Ground-state bootstrap of an anharmonic well in a magnetic field

A spinless particle of unit mass and charge moves in ℝ², with ħ = 1, in a uniform field B = 1 across the plane. H = ½(p − A)² + V, with A = ½B(−y, x) and
  V = 2(x² + y²) − 0.25(x² + y²)² − x²y² + 0.1(x² + y²)³ + (x³ − 3xy²).
Bound the ground energy E₀ on both sides.

Bounds, including those on V and trial energies, are rounded outwards (lower ones down, upper ones up). Widths, growth factors and percentages come from the printed numbers, and keep two significant digits.

Expanded,
  H = 0.5p_x² + 0.5p_y² − 0.5xp_y + 0.5yp_x + 0.1x⁶ + 0.3x⁴y² + 0.3x²y⁴ + 0.1y⁶ − 0.25x⁴ − 1.5x²y² − 0.25y⁴ + x³ − 3xy² + 2.125x² + 2.125y².
Means are averaged over the symmetry y → −y with complex conjugation. The equations of motion are
  i[H, x] = p_x + 0.5y
  i[H, y] = p_y − 0.5x
  i[H, p_x] = 0.5p_y − 0.6x⁵ − 1.2x³y² − 0.6xy⁴ + x³ + 3xy² − 3x² + 3y² − 4.25x
  i[H, p_y] = −0.5p_x − 0.6x⁴y − 1.2x²y³ − 0.6y⁵ + 3x²y + y³ + 6xy − 4.25y
and stationarity gives
  O = y: ⟨p_y⟩ − 0.5⟨x⟩ = 0
  O = p_x: 0.5⟨p_y⟩ − 0.6⟨x⁵⟩ − 1.2⟨x³y²⟩ − 0.6⟨xy⁴⟩ + ⟨x³⟩ + 3⟨xy²⟩ − 3⟨x²⟩ + 3⟨y²⟩ − 4.25⟨x⟩ = 0
  O = xy: ⟨xp_y⟩ + ⟨yp_x⟩ − 0.5⟨x²⟩ + 0.5⟨y²⟩ = 0
  O = xp_x: ⟨p_x²⟩ + 0.5⟨xp_y⟩ + 0.5⟨yp_x⟩ − 0.6⟨x⁶⟩ − 1.2⟨x⁴y²⟩ − 0.6⟨x²y⁴⟩ + ⟨x⁴⟩ + 3⟨x²y²⟩ − 3⟨x³⟩ + 3⟨xy²⟩ − 4.25⟨x²⟩ = 0
  O = yp_y: ⟨p_y²⟩ − 0.5⟨xp_y⟩ − 0.5⟨yp_x⟩ − 0.6⟨x⁴y²⟩ − 1.2⟨x²y⁴⟩ − 0.6⟨y⁶⟩ + 3⟨x²y²⟩ + ⟨y⁴⟩ + 6⟨xy²⟩ − 4.25⟨y²⟩ = 0
No operator lowers the ground energy, so ⟨O†[H, O]⟩ ≥ 0:
  O = x − iy: −⟨xp_y⟩ + ⟨yp_x⟩ + 0.5⟨x²⟩ + 0.5⟨y²⟩ + 1 ≥ 0
  O = p_x + ip_y: −0.5⟨p_x²⟩ − 0.5⟨p_y²⟩ + 0.6⟨x⁵p_y⟩ − 0.6⟨x⁴yp_x⟩ + 1.2⟨x³y²p_y⟩ − 1.2⟨x²y³p_x⟩ + 0.6⟨xy⁴p_y⟩ − 0.6⟨y⁵p_x⟩ − ⟨x³p_y⟩ + 3⟨x²yp_x⟩ − 3⟨xy²p_y⟩ + ⟨y³p_x⟩ + 3⟨x²p_y⟩ + 6⟨xyp_x⟩ − 3⟨y²p_y⟩ + 4.25⟨xp_y⟩ − 4.25⟨yp_x⟩ + 1.8⟨x⁴⟩ + 3.6⟨x²y²⟩ + 1.8⟨y⁴⟩ − 3⟨x²⟩ − 3⟨y²⟩ + 4.25 ≥ 0
  O = p_x − ip_y: 0.5⟨p_x²⟩ + 0.5⟨p_y²⟩ − 0.6⟨x⁵p_y⟩ + 0.6⟨x⁴yp_x⟩ − 1.2⟨x³y²p_y⟩ + 1.2⟨x²y³p_x⟩ − 0.6⟨xy⁴p_y⟩ + 0.6⟨y⁵p_x⟩ + ⟨x³p_y⟩ − 3⟨x²yp_x⟩ + 3⟨xy²p_y⟩ − ⟨y³p_x⟩ − 3⟨x²p_y⟩ − 6⟨xyp_x⟩ + 3⟨y²p_y⟩ − 4.25⟨xp_y⟩ + 4.25⟨yp_x⟩ + 1.8⟨x⁴⟩ + 3.6⟨x²y²⟩ + 1.8⟨y⁴⟩ − 3⟨x²⟩ − 3⟨y²⟩ + 4.25 ≥ 0
  O = p_x − ix: −⟨p_x²⟩ + 0.5⟨xp_y⟩ − 0.5⟨yp_x⟩ − 0.6⟨x⁶⟩ − 1.2⟨x⁴y²⟩ − 0.6⟨x²y⁴⟩ + 2.5⟨x⁴⟩ + 4.8⟨x²y²⟩ + 0.3⟨y⁴⟩ − 3⟨x³⟩ + 3⟨xy²⟩ − 5.75⟨x²⟩ − 1.5⟨y²⟩ + 3⟨x⟩ + 2.625 ≥ 0
  O = p_y − iy: −⟨p_y²⟩ + 0.5⟨xp_y⟩ − 0.5⟨yp_x⟩ − 0.6⟨x⁴y²⟩ − 1.2⟨x²y⁴⟩ − 0.6⟨y⁶⟩ + 0.3⟨x⁴⟩ + 4.8⟨x²y²⟩ + 2.5⟨y⁴⟩ + 6⟨xy²⟩ − 1.5⟨x²⟩ − 5.75⟨y²⟩ − 3⟨x⟩ + 2.625 ≥ 0
Products of x and p are Weyl-ordered.

The lowest Landau level and V ≥ −0.875, which a sum of squares proves, give E₀ ≥ −0.375.

By themselves, squares O†O with O above weight 3 add nothing, since their leading terms can't cancel. They count in the rows that impose both ⟨O†O⟩ ≥ 0 and ⟨O†[H, O]⟩ ≥ 0. The weights are 1 for x and y and 3 for each momentum. The table has the least and greatest ⟨H⟩ that the constraints allow, for all O up to a weight, from exactly checked semidefinite duals. The width between them is relative to E₀ − min V ≈ 2.70.

constraints | free moments | lower | upper | width | seconds
squares only | 27 | 1.27 | none | — | 0.02
both, weight 3 | 27 | 1.27 | 3.01 | 0.64 | 0.06
both, weight 4 | 48 | 1.774 | 2.31 | 0.20 | 0.2
both, weight 5 | 76 | 1.8136 | 2.08 | 0.099 | 0.9
both, weight 6 | 106 | 1.82195 | 1.852 | 0.011 | 4
both, weight 7 | 148 | 1.8220988 | 1.82221 | 4.1×10⁻⁵ | 17
both, weight 8 | 202 | 1.82210333 | 1.8221057 | 8.8×10⁻⁷ | 49

A trial state with 46 oscillator states a mode gives E₀ ≤ 1.82210348. With constraints left out at weight 6, each bound's distance from the opposite end of the best interval, [1.82210333, 1.82210348], grows by the factor in brackets:

restriction | lower | upper
momenta appear in no product | 1.799 (×150) | 2.67 (×28)
no product of two momenta | 1.82112 (×6.4) | 1.94 (×3.9)
no O above weight 3 mixes variables | 1.800 (×140) | 2.32 (×17)
⟨O†[H, O]⟩ ≥ 0 only to weight 5, stationarity kept | 1.82120 (×5.9) | 1.897 (×2.5)
⟨O†O⟩ only to weight 5 | 1.8179 (×27) | 1.99 (×5.6)

With ⟨H⟩ at most the trial state's energy, the constraints bound other means, beside uncertified values.

mean of | certified at weight 6 | an optimum with squares only
L = xp_y − yp_x | [0.0843, 0.0877] | 0.70
x² + y² | [0.7481, 0.7552] | 1.96
x | [0.0911, 0.0947] | 0.46
x² − y² | [−0.0751, −0.0713] | −0.52
(x² + y²)² | [1.271, 1.298] | 7.06

The trial states (x + iy)ᵐ exp(−(x² + y²)/4v) have energies
  m = 0: 0.25/v + 4.25v − 3v² + 4.8v³ ≤ 1.949 at v = 0.26
  m = 1: 0.5/v − 0.5 + 8.5v − 9v² + 19.2v³ ≤ 3.363 at v = 0.26
At B = 0, weight 6 and a trial state put the ground energy in [1.74801, 1.74819], so the diamagnetic shift is in [0.073913, 0.074094]. Keeping the zero-field state adds B²⟨x² + y²⟩/8 ≈ 0.0974, which is 31% above the shift's upper bound. In other fields, at weight 6:

B | E₀ | ⟨xp_y − yp_x⟩
0.5 | [1.766, 1.800] | [0.039, 0.060]
1.5 | [1.910, 1.937] | [0.114, 0.168]
2 | [2.027, 2.054] | [0.146, 0.221]